C–H stretches of dimethyl diselenide with 2 quanta

In dimethyl diselenide (SMILES C[Se][Se]C), with the dihedral C–Se–Se–C near 90°, take 3 C–H bonds that share their C atom, namely those of one CH₃ group, and no other motion. With Δrᵢ a bond's extension and Morse parameters a = (1.94, 1.95, 1.94) Å⁻¹, let xᵢ = aᵢΔrᵢ ∈ ℝ, pᵢ = −i∂/∂xᵢ and yᵢ = 1 − exp(−xᵢ). Masses, angles and B3LYP/def2-SVP force constants, rounded, give in cm⁻¹

H = 68.2(p₁² + p₃²) + 68.9p₂² − 3.74p₁p₂ − 3.57p₁p₃ − 3.55p₂p₃ + 36400y₁² + 35800y₂² + 35700y₃² + 160y₁y₂ + 90y₁y₃ + 130y₂y₃.

With eigenvalues E₀ ≤ E₁ ≤ … counted by multiplicity, enclose the cluster E₄ to E₉, in which the bonds share 2 quanta. All claims are about this model, not about experiment.

Bounds, including derived ones and the highest Ritz value, are rounded outwards (lower ones down, upper ones up), and the fraction paid for each cross term is rounded up. Percentages come from the printed numbers.

Uncoupled, the Morse levels are 3151.178(v + ½) − 68.2(v + ½)² for bond 1, 3141.095(v + ½) − 68.9(v + ½)² for bond 2 and 3120.731(v + ½) − 68.2(v + ½)² for bond 3. In products of those states the cluster's diagonal energies are 10549.0 for |200⟩; 10674.2 for |110⟩; 10655.1 for |101⟩; 10524.7 for |020⟩; 10643.7 for |011⟩; 10488.0 for |002⟩. Moving one quantum gives elements such as ⟨200|H|110⟩ = −50.3, ⟨200|H|101⟩ = −49.9, ⟨110|H|101⟩ = −35.2, ⟨110|H|011⟩ = −36.5 and ⟨101|H|011⟩ = −36.8; for harmonic bonds 1 and 2 with a single quantum it would be −1.87·22.95 + 80/22.95 = −39.4, where 22.95 is the geometric mean of √(36400/68.2) and √(35800/68.9). The eigenvalues of this block are the usual local-mode estimate, and are not bounds.

To count levels, pay for each cross term out of its two squares (2|ab| ≤ a² + b²). That leaves (0.945, 0.946, 0.947) of the pᵢ² terms and (0.995, 0.995, 0.996) of the yᵢ² terms, so H is at least a sum of Morse oscillators with levels 3055.627(v + ½) − 64.449(v + ½)² for bond 1, 3047.462(v + ½) − 65.1794(v + ½)² for bond 2 and 3030.826(v + ½) − 64.5854(v + ½)² for bond 3. It gives E₄ ≥ 10192.5, which is 244 too low. But it has just 10 states with at most 2 quanta, and the lowest of the others, |003⟩, proves E₁₀ ≥ 12835.8.

That is 2119 above the highest Ritz value in those 10 products, 10716.67, so Temple's inequality, with that Ritz vector's variance, gives E₉ ≥ 10711.98. For the other levels it would divide by spacings inside the cluster. Lehmann's method needs only the outer gap: if (H − λ)(H − 12835.8) is negative on a j-dimensional space, then E_(10−j) > λ. The table gives the distance between Lehmann's and Ritz's bounds before rounding, for three levels and for the widest in the cluster, which is also given relative to the cluster's spread of 278.

quanta in the basis | functions | E₀ | E₄ | E₉ | widest | widest/spread | time
≤ 2 | 10 | 0.061 | 8.2 | 4.7 | 8.2 | 2.9% | 40 ms
≤ 4 | 35 | 0.00051 | 1.2 | 0.58 | 1.2 | 0.43% | 60 ms
≤ 6 | 84 | 9.1×10⁻⁶ | 0.014 | 0.0096 | 0.014 | 0.0050% | 100 ms
≤ 8 | 165 | 5.3×10⁻⁷ | 0.00038 | 0.00025 | 0.00038 | 0.00014% | 500 ms

The best enclosures are 4654.43500 ≤ E₀ ≤ 4654.43501 and the following. The last column is the Ritz state's weight on products with all quanta in one bond, uncertified.

level | enclosure | block's eigenvalue | which is | weight
E₄ | [10436.5400, 10436.5405] | 10439.61 | too high | 0.70
E₅ | [10494.8509, 10494.8514] | 10497.29 | too high | 0.91
E₆ | [10524.1230, 10524.1235] | 10526.57 | too high | 0.90
E₇ | [10650.9269, 10650.9273] | 10652.65 | too high | 0.32
E₈ | [10700.4520, 10700.4523] | 10702.04 | too high | 0.09
E₉ | [10714.9606, 10714.9610] | 10716.62 | too high | 0.07

The same calculation encloses the lower clusters. The lowest 3 levels of a cluster span [121.08, 121.09] with 1 quantum and [87.582, 87.584] with 2. So for these C–H bonds the span provably shrinks from 1 to 2 quanta.

Gaps and ratios use the printed bounds unless stated. Intermediate decimals and uncertified values are each rounded from full precision.